Heisenberg triangle of three spins with a staggered mode

With Pauli matrices X, Y, Z, and no cut-off on the quanta, whose energy is the unit,
H = h + a†a + gV(a + a†), g = 0.4,
h = 0.25(X₁X₂ + Y₁Y₂ + Z₁Z₂ + X₁X₃ + Y₁Y₃ + Z₁Z₃ + X₂X₃ + Y₂Y₃ + Z₂Z₃),
V = Z₁ − Z₂ − Z₃.
Enclose the lowest energy E.

Bounds, which may include a small safety margin, are rounded outwards (lower ones down, upper ones up). Gaps come from the printed numbers.

h has the lowest level −0.750. With |A|² = A†A, dropping |a + gV|² leaves h − 0.16V² ≥ −1.937, where
V² = 3 − 2(Z₁Z₂ + Z₁Z₃ − Z₂Z₃).
The bound ignores the commutators
C = [h, V] = i(X₁Y₂ − Y₁X₂ + X₁Y₃ − Y₁X₃),
D = [V, C] = −4(X₁X₂ + Y₁Y₂ + X₁X₃ + Y₁Y₃),
C†C = 4 − 2(Z₁Z₂ + Z₁Z₃ − X₂X₃ − Y₂Y₃).

Eigenstates have ⟨[H, Va]⟩ = ⟨(C − V)a − gV²⟩ = 0. Adding cg times this and its adjoint turns the square into |a + g(1 − c)V − gcC|², and leaves h − g²[(1 + c²)V² − c(1 − c)D + c²C†C]. Its lowest level, a lower bound on E for any c, is at least −1.892 at c = 0.05, −1.870 at 0.1, −1.869 at 0.15, −1.890 at 0.2 and −1.931 at 0.25 (near the best of eleven values tried, 10 ms in all). For c = 0.15 the operator is
h − 0.1636V² + 0.0204D − 0.0036C†C = −0.5052 + 0.1684(X₁X₂ + Y₁Y₂ + X₁X₃ + Y₁Y₃) + 0.5844(Z₁Z₂ + Z₁Z₃) + 0.2428(X₂X₃ + Y₂Y₃) − 0.0772Z₂Z₃.

The adiabatic bound works with the coordinate q = (a + a†)/2 instead. The zero-point energy of an oscillator of frequency κ gives a†a ≥ (1 − κ²)q² − (1 − κ)/2, and what is left can be minimized at each q. The lowest level of h + 0.8qV is concave in q, so it lies above its chords, and its slope is at most 2.4 in size. At q = 0, ±0.2, …, ±1.4 it is at least −0.751, −1.069, −1.457, −1.882, −2.326, −2.781, −3.243, −3.709. With κ = 0.15 the worst piece is −0.471 − 2.31q + 0.9775q² − 0.425, at q ≈ 1.182, so E ≥ −2.261. A finer and wider grid gives −2.260 at κ = 0.15, and a coherent state at q = 1.15 gives E ≤ −1.803.

Ritz gives −1.299 with 1 quantum, −1.587 with 2, −1.788 with 4 and −1.820522 with 8. From below, E ≥ x if every 8×8 pivot Fₙ = h + n − x − (n + 1)g²VFₙ₊₁⁻¹V is positive, where a completed square shows Fₙ ≥ n/2 for large n. With that and Ritz at 20 quanta, E is in [−1.8206115, −1.8206114] (40 ms). Relative to the shift from h's level (≈ 1.07) the gaps are 11% (square), 4.5% (commutator) and 41% (adiabatic).

uncertified means | h | V² | D | C†C
lowest level at c = 0 | −0.64 | 8.13 | 7.04 | 8.00
at c = 0.15 | −0.55 | 8.54 | 5.27 | 8.00
Ritz state, with ⟨a†a⟩ ≈ 1.3 | −0.49 | 8.68 | 4.09 | 8.00

As g varies, with the lower bounds on the left:
g | square | commutator (c) | adiabatic (κ) | E | coherent state
0.1 | −0.815 | −0.804 (0.2) | −0.951 (0.8) | [−0.794, −0.793] | −0.780
0.2 | −1.018 | −0.980 (0.2) | −1.239 (0.5) | [−0.948, −0.947] | −0.911
0.3 | −1.384 | −1.323 (0.15) | −1.660 (0.3) | [−1.274, −1.273] | −1.241
0.4 | −1.937 | −1.869 (0.15) | −2.260 (0.15) | [−1.821, −1.820] | −1.803
0.6 | −3.632 | −3.582 (0.05) | −4.027 (0.1) | [−3.549, −3.548] | −3.544
0.8 | −6.098 | −6.061 (0.05) | −6.531 (0.05) | [−6.043, −6.042] | −6.041